Casimir bounds for spins 1/2 and 3/2 on a 15-site fragment of the kagome lattice

Sites 1, 5, 8, 11, 13 have spin s = 3/2; sites 2, 3, 4, 6, 7, 9, 10, 12, 14, 15 have spin s = 1/2. H = Σ J Sᵢ·Sⱼ over 18 bonds:
J = 3 on 2–3, 4–9, 6–7, 7–12, 9–10, 14–15
J = 1 on 1–2, 1–3, 2–4, 4–8, 5–6, 7–8, 8–9, 8–12, 10–11, 12–14, 13–14, 13–15
Bound E₀, the lowest of its 1,048,576 energies, by splitting H into solvable pieces.

Bounds are rounded outwards (lower ones down, upper ones up). Gaps, the slack and its shares come from the printed numbers.

If H is a sum of pieces, E₀ is at least the sum of their lowest eigenvalues. S(A) sums the spins on the sites A, so S(A)² = Σ s(s+1) + 2Σ Sᵢ·Sⱼ. Two such spins of sizes a and b, coupled to c (written a ⊗ b → c), have S(A)·S(B) = [c(c+1) − a(a+1) − b(b+1)]/2. Images are under (1 13)(2 14)(3 15)(4 12)(5 11)(6 10)(7 9).

Minimizing each bond, E₀ ≥ −10×(1/2)×(3/2 + 1) − 6×3×(1/2)×(1/2 + 1) − 2×(1/2)×(1/2 + 1) = −27.5. That would need S₂·S(1,3,4) = −1.25 − 2×0.75 = −2.75, below its minimum −1.75.

A star is a site with some of its neighbours. A linear program shares the couplings among stars:
  S₇·S(6,8,12) ≥ −(1/2)×(5/2 + 1) = −1.75; likewise S₉·S(4,8,10)
  S₂·S(1,3) ≥ −(1/2)×(2 + 1) = −1.5; likewise S₁₄·S(13,15)
  S₂·S(3,4) ≥ −(1/2)×(1 + 1) = −1; likewise S₁₄·S(12,15)
  S₃·S(1,2) ≥ −(1/2)×(2 + 1) = −1.5; likewise S₁₅·S(13,14)
  S₄·S(8,9) ≥ −(1/2)×(2 + 1) = −1.5; likewise S₁₂·S(7,8)
  S₆·S(5,7) ≥ −(1/2)×(2 + 1) = −1.5; likewise S₁₀·S(9,11)
  S₇·S(6,12) ≥ −(1/2)×(1 + 1) = −1; likewise S₉·S(4,10)
Pairs in several pieces get their full J: 3×1 = 3 on 2–3, 4–9, 6–7 (and pairs equivalent by symmetry). So E₀ ≥ −2×1.75 − 2×1.5 − 2×1 − 2×1.5 − 2×1.5 − 2×1.5 − 2×1 = −19.5. Triangles such as S(1,2,3)² gain nothing.

S(A)², S(B)² and S(A)·S(B) commute, so mixed pieces are solvable too, bonded or not:
  S(1,4)·S(2,3) + 1.5 S(2,3)² is least at 2 ⊗ 1 → 1: (−3) + 1.5×2 = 0 [2 images]
  S(4,9)·S(8,10) + 1.5 S(4,9)² is least at 1 ⊗ 2 → 1: (−3) + 1.5×2 = 0 [2 images]
  S₆·S(5,7) ≥ −(1/2)×(2 + 1) = −1.5; likewise S₁₀·S(9,11)
  −S₃·S₄ ≥ −(1/2)×(1/2) = −0.25; likewise S₁₂·S₁₅
  −S₄·S₁₀ ≥ −(1/2)×(1/2) = −0.25; likewise S₆·S₁₂
  S₆·S₇ ≥ −(1/2)×(1/2 + 1) = −0.75; likewise S₉·S₁₀
Pairs in several pieces get their full J: 1 − 1 = 0 on 3–4, 4–10; 3×1 = 3 on 6–7 (and pairs equivalent by symmetry). Subtract the squares' s(s+1) terms, 12×0.75 = 9. So E₀ ≥ −2×1.5 − 2×0.25 − 2×0.25 − 2×0.75 − 9 = −14.5.

Any state's mean energy bounds E₀ from above. A collinear state with 3, 4, 6, 10, 12, 13 down frustrates 1–2, 7–8, 8–9, 14–15 and gives −12×0.75 − 2×0.25 + 4×0.75 = −6.5. In a coupled state Sᵢ acts as gᵢS(A) (projection theorem), with g = 1 at first. Joining A to B adds the energy K times the product S(A)·S(B), where K = Σ J gᵢgⱼ over the bonds between them:
  Align S(4,10) to 1: g = 1/2.
  Align S(5,8) to 3: g = 1/2.
  Align S(6,12) to 1: g = 1/2.
  S₁ with S₁₃, 3/2 ⊗ 3/2 → 0: product (0 − 3.75 − 3.75)/2 = −3.75, K = 0, energy 0.
  S(4,10) with S₉, 1 ⊗ 1/2 → 1/2: product (0.75 − 2 − 0.75)/2 = −1, K = 2×3×(1/2) = 3, energy −3; g scales by (2 − 1)/0.75 = 4/3 and −1/3.
  S₂ with S₃, 1/2 ⊗ 1/2 → 0: product (0 − 0.75 − 0.75)/2 = −0.75, K = 3, energy −2.25.
  S(4,9,10) with S₁₁, 1/2 ⊗ 3/2 → 1: product (2 − 0.75 − 3.75)/2 = −1.25, K = 1×(2/3) = 2/3, energy −5/6; g scales by (0.75 − 1.25)/2 = −1/4 and 5/4.
  S₁₄ with S₁₅, 1/2 ⊗ 1/2 → 0: product (0 − 0.75 − 0.75)/2 = −0.75, K = 3, energy −2.25.
  S(6,12) with S₇, 1 ⊗ 1/2 → 1/2: product (0.75 − 2 − 0.75)/2 = −1, K = 2×3×(1/2) = 3, energy −3; g scales by (2 − 1)/0.75 = 4/3 and −1/3.
  S(5,8) with S(6,7,12), 3 ⊗ 1/2 → 5/2: product (8.75 − 12 − 0.75)/2 = −2, K = 2×1×(1/2)×(2/3) + 1×(−1/3)×(1/2) = 0.5, energy −1; g scales by (12 − 2)/8.75 = 8/7 and −1/7.
  S(4,9,10,11) with S(5,6,7,8,12), 1 ⊗ 5/2 → 7/2: product (15.75 − 2 − 8.75)/2 = 2.5, K = 1×(−1/6)×(4/7) + 1×(1/12)×(4/7) = −1/21, energy −5/42.
So E₀ ≤ −2×3 − 2×2.25 − 5/6 − 1 − 5/42 = −523/42, with S = 7/2 carried by S(4…12).

method | certified E₀ | relative gap to −13.045
18 bonds | ≥ −27.500 | 111%
+ 41 stars | ≥ −19.500 | 49%
+ 4 triangles | ≥ −19.500 | 49%
12 pieces as above | ≥ −14.500 | 11%
SDP, ⟨O†O⟩ ≥ 0 for O linear in the spins (56 moments, <0.1 s) | ≥ −20.855 | 60%
SDP, O quadratic (2372 moments, 6 s) | ≥ −13.393 | 2.7%
collinear | ≤ −6.500 | 50%
coupled | ≤ −12.452 | 4.5%
matrix-product state (80 multiplets kept, S = 7/2, 4 s) | ≤ −13.045 | 0

Uncertified ⟨Sᵢ·Sⱼ⟩, averaged over images, in the matrix-product state (coupled state in brackets): −0.01 (0.00) on 1–2, −0.09 (0.00) on 1–3, −0.70 (−0.75) on 2–3, −0.14 (0.00) on 2–4, −0.73 (−0.45) on 4–8, −0.33 (−0.50) on 4–9, −0.87 (−0.75) on 5–6, −0.50 (−0.50) on 6–7, −0.10 (0.23) on 7–8. The last split's slack, −13.045 + 14.5 = 1.455, divides among its pieces by how far their means in that state (from unrounded correlations) exceed their minima:
piece | mean | minimum | share with images
S₆·S₇ | −0.50 | −0.75 | 34%
−S₃·S₄ | −0.11 | −0.25 | 19%
S₆·S(5,7) | −1.374 | −1.5 | 17%
S(4,9)·S(8,10) + 1.5 S(4,9)² | 0.112 | 0 | 15%
−S₄·S₁₀ | −0.170 | −0.25 | 11%
S(1,4)·S(2,3) + 1.5 S(2,3)² | 0.020 | 0 | 3%
Rounding makes the shares total 99%.